Testing 15 moments of five fermion modes

The c are fermion operators, and n = c†c. Does any state have these means?
  (a) ⟨n₂⟩ = 0.54, ⟨n₃⟩ = 0.3, ⟨n₄⟩ = 0.08, ⟨n₅⟩ = 0.32, ⟨n₁n₂⟩ = 0.32, ⟨n₁n₃⟩ = 0.02, ⟨n₁n₄⟩ = 0.02, ⟨n₁n₅⟩ = 0, ⟨n₂n₃⟩ = 0.08, ⟨n₄n₅⟩ = 0.02, ⟨n₂c†₁c₅⟩ = −0.32, ⟨n₂c†₃c₄⟩ = −0.14, ⟨c†₁c†₂c₄c₃⟩ = −0.02, ⟨c†₁c†₄c₅c₃⟩ = 0.06, ⟨c†₂c†₅c₄c₃⟩ = 0.08
  (b) ⟨n₂⟩ = 0.45, ⟨n₃⟩ = 0.45, ⟨n₄⟩ = 0.35, ⟨n₅⟩ = 0.45, ⟨n₁n₂⟩ = 0.2, ⟨n₁n₃⟩ = 0, ⟨n₁n₄⟩ = 0.05, ⟨n₁n₅⟩ = 0.05, ⟨n₂n₃⟩ = 0.2, ⟨n₄n₅⟩ = 0.2, ⟨n₂c†₁c₅⟩ = 0, ⟨n₂c†₃c₄⟩ = 0.1, ⟨c†₁c†₂c₄c₃⟩ = 0.1, ⟨c†₁c†₄c₅c₃⟩ = 0.1, ⟨c†₂c†₅c₄c₃⟩ = 0
  (c) ⟨n₂⟩ = 0.68, ⟨n₃⟩ = 0.52, ⟨n₄⟩ = 0.68, ⟨n₅⟩ = 0.64, ⟨n₁n₂⟩ = 0.52, ⟨n₁n₃⟩ = 0.36, ⟨n₁n₄⟩ = 0.22, ⟨n₁n₅⟩ = 0.16, ⟨n₂n₃⟩ = 0.26, ⟨n₄n₅⟩ = 0.48, ⟨n₂c†₁c₅⟩ = 0, ⟨n₂c†₃c₄⟩ = −0.1, ⟨c†₁c†₂c₄c₃⟩ = 0, ⟨c†₁c†₄c₅c₃⟩ = 0.36, ⟨c†₂c†₅c₄c₃⟩ = −0.2
  (d) ⟨n₂⟩ = 0.28, ⟨n₃⟩ = 0.6, ⟨n₄⟩ = 0.36, ⟨n₅⟩ = 0, ⟨n₁n₂⟩ = 0.24, ⟨n₁n₃⟩ = 0.36, ⟨n₁n₄⟩ = 0.36, ⟨n₁n₅⟩ = 0, ⟨n₂n₃⟩ = 0.24, ⟨n₄n₅⟩ = 0, ⟨n₂c†₁c₅⟩ = −0.12, ⟨n₂c†₃c₄⟩ = 0.16, ⟨c†₁c†₂c₄c₃⟩ = 0.18, ⟨c†₁c†₄c₅c₃⟩ = 0.08, ⟨c†₂c†₅c₄c₃⟩ = −0.16

(a) For A = x₁·n₂c₄ + x₂·c†₃c₂c₁ + x₃·n₄c₃ + x₄·c†₅c₄c₁ with real x, every state has ⟨A†A + AA†⟩ = xᵀMx ≥ 0 (the T2 condition). Here Mᵢⱼ is the real part of ⟨Oᵢ†Oⱼ + OⱼOᵢ†⟩, for the operators O in A. The given means are real, so the adjoint of each operator has the same mean:
  M₁₁ = ⟨n₂⟩; M₁₂ = ⟨c†₁c†₂c₄c₃⟩; M₁₃ = −⟨n₂c†₃c₄⟩; M₁₄ = −⟨n₂c†₁c₅⟩
  M₂₂ = ⟨n₃⟩ + ⟨n₁n₂⟩ − ⟨n₁n₃⟩ − ⟨n₂n₃⟩; M₂₃ = 0; M₂₄ = ⟨c†₂c†₅c₄c₃⟩
  M₃₃ = ⟨n₄⟩; M₃₄ = −⟨c†₁c†₄c₅c₃⟩
  M₄₄ = ⟨n₅⟩ + ⟨n₁n₄⟩ − ⟨n₁n₅⟩ − ⟨n₄n₅⟩
With the given numbers, M = [[0.54, −0.02, 0.14, 0.32], [−0.02, 0.52, 0, 0.08], [0.14, 0, 0.08, −0.06], [0.32, 0.08, −0.06, 0.32]]. No principal 2 × 2 minor is negative. Completing squares,
  50xᵀMx = (1/4)(7x₁ + 4x₃ − 3x₄)² + (1/26)(−x₁ + 26x₂ + 4x₄)² + (1/4420)(255x₁ + 371x₄)² − (3061/170)x₄².

The squared forms are independent, so a negative coefficient makes xᵀMx negative for some x, and no state has these means. For example, A = n₂c₄ − n₄c₃ − c†₅c₄c₁ demands ⟨n₂⟩ + ⟨n₄⟩ + ⟨n₅⟩ + ⟨n₁n₄⟩ − ⟨n₁n₅⟩ − ⟨n₄n₅⟩ + 2⟨n₂c†₁c₅⟩ + 2⟨n₂c†₃c₄⟩ − 2⟨c†₁c†₄c₅c₃⟩ ≥ 0, but 0.54 + 0.08 + 0.32 + 0.02 − 0.02 + 2·(−0.32) + 2·(−0.14) − 2·0.06 = −0.1.

(b) With the given numbers, M = [[0.45, 0.1, −0.1, 0], [0.1, 0.45, 0, 0], [−0.1, 0, 0.35, −0.1], [0, 0, −0.1, 0.25]]. Completing squares,
  20xᵀMx = (1/5)(−2x₃ + 5x₄)² + (1/9)(2x₁ + 9x₂)² + (1/155)(−10x₁ + 31x₃)² + (2207/279)x₁².

No square has a negative coefficient, which proves nothing by itself. But the means are those of 2|11000⟩ + |10010⟩ + |10001⟩ + 2|01100⟩ + |01010⟩ + |00110⟩ + 2|00101⟩ − 2|00011⟩ (created in the order of the modes), of squared norm 20.

(c) With the given numbers, M = [[0.68, 0, 0.1, 0], [0, 0.42, 0, −0.2], [0.1, 0, 0.68, −0.36], [0, −0.2, −0.36, 0.22]]. Completing squares,
  50xᵀMx = (1/21)(21x₂ − 10x₄)² + (1/34)(34x₁ + 5x₃)² + (1/2751)(−378x₃ + 131x₄)² − (83175/4454)x₃².

No state has these means: A = n₄c₃ + c†₃c₂c₁ + 2c†₅c₄c₁ demands ⟨n₃⟩ + ⟨n₄⟩ + 4⟨n₅⟩ + ⟨n₁n₂⟩ − ⟨n₁n₃⟩ + 4⟨n₁n₄⟩ − 4⟨n₁n₅⟩ − ⟨n₂n₃⟩ − 4⟨n₄n₅⟩ − 4⟨c†₁c†₄c₅c₃⟩ + 4⟨c†₂c†₅c₄c₃⟩ ≥ 0, but 0.52 + 0.68 + 4·0.64 + 0.52 − 0.36 + 4·0.22 − 4·0.16 − 0.26 − 4·0.48 − 4·0.36 + 4·(−0.2) = −0.26.

(d) With the given numbers, M = [[0.28, 0.18, −0.16, 0.12], [0.18, 0.24, 0, −0.16], [−0.16, 0, 0.36, −0.08], [0.12, −0.16, −0.08, 0.36]]. Completing squares,
  50xᵀMx = (2/9)(−4x₁ + 9x₃ − 2x₄)² + (1/12)(9x₁ + 12x₂ − 8x₄)² + (2/477)(46x₁ + 53x₄)² − (3293/636)x₁².

No state has these means: A = n₂c₄ − c†₃c₂c₁ − c†₅c₄c₁ demands ⟨n₂⟩ + ⟨n₃⟩ + ⟨n₅⟩ + ⟨n₁n₂⟩ − ⟨n₁n₃⟩ + ⟨n₁n₄⟩ − ⟨n₁n₅⟩ − ⟨n₂n₃⟩ − ⟨n₄n₅⟩ + 2⟨n₂c†₁c₅⟩ − 2⟨c†₁c†₂c₄c₃⟩ + 2⟨c†₂c†₅c₄c₃⟩ ≥ 0, but 0.28 + 0.6 + 0.24 − 0.36 + 0.36 − 0.24 + 2·(−0.12) − 2·0.18 + 2·(−0.16) = −0.04.